Weighted cluster bounds for the extended Hubbard model of poly(2,5-pyrrolylene oxide)

An infinite chain of C4H3NO units is modelled by one π orbital on each of the sites A, B, C, D (carbon); E (NH); F (two-coordinate oxygen). Each cell's bonds, with the far end's cell offset in brackets, are of four types:
  α: A–B, C–D, with t = 2.6
  β: B–C, with t = 2.2
  γ: A–E, D–E, with t = 2.1
  δ: D–F, F–A(1), with t = 1.8
Coordination numbers are 3 for A and D, and 2 for B, C, E and F.

  H = Σ_bonds [−t T_ij + V q_i q_j] + Σ_sites [(U/2) q_i² + ε q_i],

with T_ij = Σ_σ (c†_iσ c_jσ + h.c.) and q_i = n_i − Z_i. Here V = 2 and U = 8; ε = 0, Z = 1 on A, B, C and D; ε = −1, Z = 2 on E; ε = −2, Z = 2 on F. Energies are in eV. There are n = 7/6 electrons per site, or 7 per cell (the neutral chain has 8 per cell, so it is doped), and e is the ground-state energy per site. How well do clusters of 2 to 7 sites bound e from below?

Bounds are rounded outwards (lower ones down, upper ones up), and levels are rounded down unless marked “about”. Unless stated otherwise, gaps and percentages come from the printed numbers.

Single bonds. Sharing each site's terms equally among its bonds writes H as a sum of two-site operators h.
  α, 2 per cell (1 = A, 2 = B): h = −2.6 T_12 + 2 q_1 q_2 + (4/3) q_1² + 2 q_2². With N = 0 to 4 electrons the lowest levels are 16/3, 5/3 − (1/15)√1546 ≥ −0.9547, 2/3 − (2/15)√1546 ≥ −4.5759, 5/3 − (1/15)√1546 ≥ −0.9547 and 16/3.
  β, 1 per cell (1 = B, 2 = C): h = −2.2 T_12 + 2 q_1 q_2 + 2(q_1² + q_2²). The levels are 6, −0.2, 1 − 0.2√509 ≥ −3.5123, −0.2 and 6.
  γ, 2 per cell (1 = A, 2 = E): h = −2.1 T_12 + 2 q_1 q_2 + (4/3) q_1² + 2 q_2² − 0.5 q_2. The levels are 43/3, 4.7866, −1.6086, −1.3747 and 4/3.
  δ, 2 per cell (1 = D, 2 = F): h = −1.8 T_12 + 2 q_1 q_2 + (4/3) q_1² + 2 q_2² − q_2. The levels are 46/3, 5.5974, −0.8137, −0.9784 and 4/3.
The minima add, so e ≥ [2 × (−4.5759) − 3.5123 + 2 × (−1.6086) + 2 × (−0.9784)]/6 ≥ −2.9731.

Upper bounds come from trial states. Uncorrelated sites, filled at random so as to minimize just the on-site terms, have energy 35/48. A Hartree–Fock state in a doubled cell (local spins up to 0.21, hardly any net spin) gives e ≤ −0.9902. Matrix-product states of bond dimension 16, 40 and 100 give e ≤ −1.1088, −1.1227 and −1.1255. A gap is the distance from a lower bound to −1.1255, relative to the energy 35/48 + 1.1255 ≈ 1.8547 gained over the uncorrelated sites.

Anderson's clusters. Averaging a ground state over the lattice's symmetries keeps its energy and gives equivalent terms equal means. The equivalent sites are A ~ D and B ~ C. So if a cluster operator h has the same total coefficient, for each type of term, as one cell of H − μ Σ q_i, then 6e + μ = ⟨h⟩, which is at least the lowest level λ of h over all sectors of particle number and Sᶻ. Each bound has its own best μ, and a cluster's means refer to a mixture of the lowest states of h with the right density. Several clusters (I, II, …) may share h, and then their λ add. In equal sharing, each of them counts once for every symmetric copy that it has per cell. The table gives the lower bound on e when each total is shared equally, and when the shares are optimized. Sites are named by position, so B1 is site B of cell 1.
row | sites | shape | bonds | largest sector | equal weights | optimized | gap | seconds
(a) | A0 B0 C0; D0 E0 F0; A0 B0 E0 | path; path; path | 1α 1β; 1γ 1δ; 1α 1γ | 9 | −2.0966 | −1.8906 | 41% | 0.5
(b) | A0 B0 C0; D0 E0 F0; A0 D0 E0 | path; path; path | 1α 1β; 1γ 1δ; 2γ | 9 | −2.3332 | −1.9768 | 46% | 0.4
(c) | C0 D0 E0 F0; A0 B0 C0 D0; A0 B0 D0 E0 | star; path; path | 1α 1γ 1δ; 2α 1β; 1α 2γ | 36 | −1.8821 | −1.5460 | 23% | 0.8
(d) | B0 C0 D0 E0 F0; A0 D0 E0 F0 A1 | tree; path | 1α 1β 1γ 1δ; 2γ 2δ | 100 | −1.8286 | −1.5075 | 21% | 1
(e) | A0 B0 C0 D0 E0 F0; A0 B0 C0 D0 F0 A1 | 5-ring, one dangling site; path | 2α 1β 2γ 1δ; 2α 1β 2δ | 400 | −1.4451 | −1.2648 | 7.5% | 4
(f) | A0 B0 C0 D0 E0 F0; B0 C0 D0 E0 F0 A1 | 5-ring, one dangling site; tree | 2α 1β 2γ 1δ; 1α 1β 1γ 2δ | 400 | −1.4211 | −1.2553 | 7.0% | 4
(g) | A0 B0 C0 D0 E0 F0 A1 | 5-ring, two dangling sites | 2α 1β 2γ 2δ | 1225 | −1.3421 | −1.2167 | 4.9% | 3
Optimized, (e) with 6 sites beats every equal-weight row.

Number the sites as listed, from 1. Row (b) has bonds α 12, β 23 in I, γ 12, δ 13 in II and γ 13 23 in III. Its optimized weights, at μ = −1.22, round to
  h on I = −5.2 T_12 − 2.2 T_23 + 2.39 q_1² + 7.94 q_2² + 0.06 q_3² + 4 q_1 q_2 + 2 q_2 q_3 + 1.65 q_1 + 2.52 q_2 − 0.08 q_3.
  h on II = −0.42 T_12 − 3.6 T_13 + 4.12 q_1² − 0.48 q_2² + 4 q_3² + 1.63 q_1 q_2 + 4 q_1 q_3 − 1.47 q_2 − 0.78 q_3 − 0.06 q_1.
  h on III = −3.78(T_13 + T_23)/2 + 1.49(q_1² + q_2²)/2 + 4.48 q_3² + 2.37(q_1 q_3 + q_2 q_3)/2 + 1.69 q_3 + 0.85(q_1 + q_2)/2.
With 0, 1, 2, … electrons the lowest levels are about 12.30, −2.26, −8.496, −8.499, −8.502, 1.31, 20.48 on I; 34.02, 14.24, 0.28, −1.949, −1.948, −1.943, 4.06 on II; 19.92, 5.21, −1.98, −2.633, −2.635, −0.82, 2.34 on III. The proved minima give e ≥ [−8.5021 − 1.9487 − 2.6352 + 1.22]/6 ≥ −1.9777. A separate certificate, not shown, has less rounded coefficients, and its own minima over all particle numbers give −1.9768.

Row (g) has bonds α 12 34, β 23, γ 15 45, δ 46 67. In its certificate, at μ = −3.1, h is the sum over rows of the coefficient times the average of the operators.
operators | equal share | mean at equal shares (uncertified) | optimized coefficient, rounded
T_ij on α bonds, total −5.2:
  T_12 | 1/2 | 1.47 | −1.82
  T_34 | 1/2 | 1.32 | −3.38
T_ij on γ bonds, total −4.2:
  T_15 | 1/2 | 0.82 | −1.74
  T_45 | 1/2 | 0.75 | −2.46
T_ij on δ bonds, total −3.6:
  T_46 | 1/2 | 0.70 | −2.63
  T_67 | 1/2 | 1.32 | −0.97
q_i² on A and D, total 8:
  q_1² | 1/3 | 0.38 | 1.53
  q_4² | 1/3 | 0.43 | 6.47
  q_7² | 1/3 | 0.40 | 0
q_i² on B and C, total 8:
  q_2² | 1/2 | 0.36 | 3.38
  q_3² | 1/2 | 0.36 | 4.62
q_i q_j on α bonds, total 4:
  q_1 q_2 | 1/2 | −0.22 | 1.14
  q_3 q_4 | 1/2 | −0.21 | 2.86
q_i q_j on γ bonds, total 4:
  q_1 q_5 | 1/2 | −0.11 | 0.88
  q_4 q_5 | 1/2 | −0.12 | 3.12
q_i q_j on δ bonds, total 4:
  q_4 q_6 | 1/2 | −0.14 | 3.67
  q_6 q_7 | 1/2 | −0.04 | 0.33
q_i on A and D, total 6.2:
  q_1 | 1/3 | 0.04 | 1.49
  q_4 | 1/3 | 0.11 | 4.55
  q_7 | 1/3 | −0.33 | 0.16
q_i on B and C, total 6.2:
  q_2 | 1/2 | −0.05 | 2.66
  q_3 | 1/2 | −0.13 | 3.54
The terms that leave no choice add −2.2 T_23 + 4 q_5² + 4 q_6² + 2 q_2 q_3 + 2.1 q_5 + 1.1 q_6.
The levels are about 51.20, 30.09, 15.23, 4.97, −1.54, −6.63, −9.54, −10.398, −10.400, −9.93, −8.93, −3.66, 4.23, 16.83, 34.40. The proved minimum gives e ≥ [−10.4001 + 3.1]/6 ≥ −1.2167. Equal weights let ⟨T_67⟩ exceed ⟨T_46⟩ by 0.62, and the optimum brings both to about 0.90.

Reweighting (g) gains 0.1254, or 58% of its gap at equal weights. By the unrounded bounds of separate runs, reweighting only T_ij gives 37% of that gain, only q_i gives 29%, only q_i q_j gives 12% and only q_i² gives 2%. Reweighting all but T_ij gives 79%, all but q_i gives 81%, all but q_i q_j gives 96% and all but q_i² gives 54%.

The gap 0.0912 of (g) splits among the terms of H by the difference of their uncertified means:
term | coefficient per site | mean in the bound | in the best trial state | part of the gap
T_ij on α bonds | −13/15 | 1.1408 | 1.0977 | 0.037
T_ij on β bonds | −11/30 | 1.2146 | 1.2485 | −0.012
T_ij on γ bonds | −0.7 | 0.7725 | 0.7701 | 0.002
T_ij on δ bonds | −0.6 | 0.8959 | 0.6892 | 0.124
q_i² on A and D | 4/3 | 0.3755 | 0.3727 | −0.004
q_i² on B and C | 4/3 | 0.3531 | 0.3578 | 0.006
q_i² on E | 2/3 | 0.2690 | 0.2666 | −0.002
q_i² on F | 2/3 | 0.3222 | 0.2267 | −0.064
q_i q_j on α bonds | 2/3 | −0.1375 | −0.1291 | 0.006
q_i q_j on β bonds | 1/3 | −0.1464 | −0.1542 | −0.003
q_i q_j on γ bonds | 2/3 | −0.0439 | −0.0339 | 0.007
q_i q_j on δ bonds | 2/3 | −0.0641 | −0.0308 | 0.022
q_i on E | −1/6 | −0.2543 | −0.2524 | −0.0003
q_i on F | −1/3 | −0.3010 | −0.2156 | −0.028

Result: −1.2167 ≤ e ≤ −1.1255 eV, a gap of 4.9%. The lower bound comes from row (g), as worked above. The best mean-field energy found, −0.9902, is too high by 0.1353 to 0.2265.